Dicke model of 10 qubits

N = 10 qubits with Pauli matrices X, Y, Z couple to an untruncated mode through q = a + a† and y = ΣXᵢ/√N. In units of a's quantum,
H = a†a + ΣZᵢ + 0.2qy.
Enclose the ground energy E over all spin sectors, and ⟨q²⟩.

Bounds and percentage ranges are rounded outwards (lower ends down, upper ends up). Gaps and percentage errors come from the printed numbers.

With |A|² = A†A, a†a = |a − a†|²/4 + q²/4 − 1/2, so the commuting coordinates x = (q, y) have the potential xᵀKx/4, with K = [1, 0.4; 0.4, 0]. The qubits' splitting is Δ = 2. If their total spin were an oscillator (Holstein–Primakoff), the squared frequencies would be the eigenvalues of diag(1, 2)(K + diag(0, 2)), so z² − 5z + 3.68 = 0 and z ≈ 0.897, 4.10. The unrounded roots estimate E as (Σ√z − 3)/2 − 10 ≈ −10.01367355. A product state with ⟨X⟩ = 0, and each mode in its best Gaussian state, gives E ≤ −10.000000. Ritz's method on 891 permutation-symmetric states about it gives E ≤ −10.013650, a gain of C ≈ 0.0137.

From below, subtract |A|²/4 for one operator A on each mode and each qubit, as if the ground state were a Gaussian in x.
For a: A = (a − a†) + 0.981q + 0.134y. Its commutator leaves (0.981 − 1)/2 = −0.0095.
For a qubit: A = −icY + 1.416(X − y/√10) + (0.19q + 1.409y)/√10. Its own X has the weight 1.416 + (1.409 − 1.416)/10 = 1.4153, so c = 2/1.4153 ≈ 1.413128 makes the commutator supply Z. In the sum over the group, Σ(X − y/√N)² = N − y² and its cross terms cancel, so the group costs 10(c² + 1.416²)/4 ≤ 10.004967.
Let W's rows be the linear forms in x that end each A. What is left of K is
K + diag(0, 1.416²) − WᵀW = [0.001539, 0.000836; 0.000836, 0.001819].
That is positive semidefinite, with the nonzero pivots 0.0015, 0.0014, so E ≥ −0.0095 − 10.004967 = −10.014467.

With more digits, and with parts of W left out:
restriction | lower bound | gap/C | time
no x in the mode's A (adiabatic) | −10.501 | 36 | 10 ms
W diagonal | −10.217 | 15 | 10 ms
no q in the qubits' A | −10.041 | 2.0 | 10 ms
no y in the mode's A | −10.0204 | 0.49 | 10 ms
no restriction | −10.013660 | 7.3e-4 | 10 ms
The oscillator estimate is too low by 0.098% to 0.18% of C.

Re-optimized squares give H + 0.002q² ≥ −10.011589 and H − 0.002q² ≥ −10.01574. Subtracting E ≤ −10.01365 and dividing shows 1.0305 ≤ ⟨q²⟩ ≤ 1.045 in the ground state, where a's vacuum has 1.

With one thing changed, and C taken afresh in each row:
change | product state's energy (⟨X⟩ = 0) | oscillator estimate | E | gap/C
mode–qubit couplings × 0.25 | −10.0000000 | −10.0008346 | [−10.0008350, −10.0008345] | 6.0e-4
× 0.5 | −10.0000000 | −10.0033539 | [−10.0033535, −10.0033525] | 3.0e-4
× 0.75 | −10.0000000 | −10.0076056 | [−10.0076017, −10.0075986] | 4.1e-4
× 1.5 | −10.000000 | −10.031825 | [−10.031744, −10.031690] | 0.0017
× 2 | −10.00000 | −10.05965 | [−10.05933, −10.05911] | 0.0037
each N × 4 | −40.0000000 | −40.0136736 | [−40.0136705, −40.0136677] | 2.0e-4
each N × 20 | −200.0000000 | −200.0136736 | [−200.0136749, −200.0136723] | 1.9e-4